A strict-correlation bound on the ground state of three electrons hopping on 6 sites of a square lattice

A finite lattice model has three spin-polarized electrons, at most one per site. The sites are A (2,0), B (1,1), C (2,1), D (0,2), E (1,2), F (2,2):

      A
    B C
  D E F

The Coulomb pair energy 60/r is rounded to w = 60, 42, 30, 27, 21 at squared distances r² = 1, 2, 4, 5, 8. A trap 12r² around B gives the rounded site energies v = A 24, B 0, C 12, D 24, E 12, F 24. With n_i counting the particles on site i, the Hamiltonian is Ĥ = T + Σ v_i n_i + W, where W is the total repulsion and T hops with amplitude −t = −15 along the bonds AC, BC, BE, CF, DE, EF. E₀ is its lowest eigenvalue.

Bounds are rounded outwards (lower ones down, upper ones up). Gaps come from the printed numbers.

The pair energies are
   B  C  D  E  F
A 42 60 21 27 30
B    60 42 60 42
C       27 42 60
D          60 30
E             60

Upper bounds. Without hopping, a best configuration (list of occupied sites) is ABD, with repulsion 42 + 21 + 42 = 105 and site energy 48, so E₀ ≤ 153. A trial vector from diagonalizing 20 states gives E₀ ≤ 117.004, with ⟨n⟩ = A 0.82, B 0.48, C 0.33, D 0.82, E 0.33, F 0.22. Gaps are relative to the 35.996 that hopping gains.

Lower bounds. For any potential u, Ĥ = (T + Σ (v_i + u_i) n_i) + (W − Σ u_i n_i). The first part describes free fermions, and is at least the sum of its lowest filled levels, which are rounded down here. The second is classical, and is at least its minimum over the 20 configurations.
1. Take u = 0. The filled levels sum to −22.508 + 1.844 + 9.864 = −10.800. The classical minimum is 81, at ADF. So E₀ ≥ 70.200 (gap 130%).
2. Take u = −v, which leaves bare hopping. The filled levels sum to −33.542 − 15.000 + 0.000 = −48.542. The classical minimum is 105 + 48 = 153, at ABD (tied with ADF). So E₀ ≥ 104.458 (gap 35%).
3. Take the mean field of the trial occupations, Σ_{j≠i} w_ij ⟨n_j⟩, rounded and shifted: u = (0, 45, 54, 0, 54, 36). The filled levels sum to 15.218 + 19.193 + 33.509 = 67.920. The classical minimum is 162 − 153 = 9, at BCE. So E₀ ≥ 76.920 (gap 111%).
4. Maximize over u, which is Kohn–Sham theory with the strictly correlated functional, and round: u = (0, 24, 24, 0, 24, 0). The filled levels sum to −4.074 + 13.844 + 24.000 = 33.770. The classical minimum is 105 − 24 = 81, at ABD (tied with ABE, ACE, ADF, BCD and CDE). So E₀ ≥ 114.770 (gap 6.2%).

Before u is rounded, mixtures of the free ground states and of the classical minima share one density, A 0.72, B 0.48, C 0.36, D 0.72, E 0.36, F 0.36 (uncertified). The gap of 2.234 has two sources: the trial vector lies 0.459 above step 4's sum of levels and 1.775 above its classical minimum. Eight of the vector's likeliest configurations are
configuration | repulsion W | Σu | W − Σu above its minimum | probability
ABD | 42 + 21 + 42 = 105 | 24 | 0 | 0.275
ADF | 21 + 30 + 30 = 81 | 0 | 0 | 0.159
ACD | 60 + 21 + 27 = 108 | 24 | 3 | 0.111
ADE | 21 + 27 + 60 = 108 | 24 | 3 | 0.111
ABE | 42 + 27 + 60 = 129 | 48 | 0 | 0.087
BCD | 60 + 42 + 27 = 129 | 48 | 0 | 0.087
ACE | 60 + 27 + 42 = 129 | 48 | 0 | 0.045
CDE | 27 + 42 + 60 = 129 | 48 | 0 | 0.045

Changing the hopping, with u optimized anew and each gap relative to that hopping's gain:
t | E₀ ≥, with u = 0 | E₀ ≥, best u | E₀ ≤ | gap
1 | 104.6 | 152.514 | 152.609 | 24%
3 | 102.2 | 149.29 | 149.86 | 18%
10 | 85.0 | 130.18 | 131.95 | 8.4%
15 | 70.2 | 114.770 | 117.004 | 6.2%
30 | 23.1 | 67.05 | 70.02 | 3.6%
100 | −202.3 | −158.87 | −155.14 | 1.2%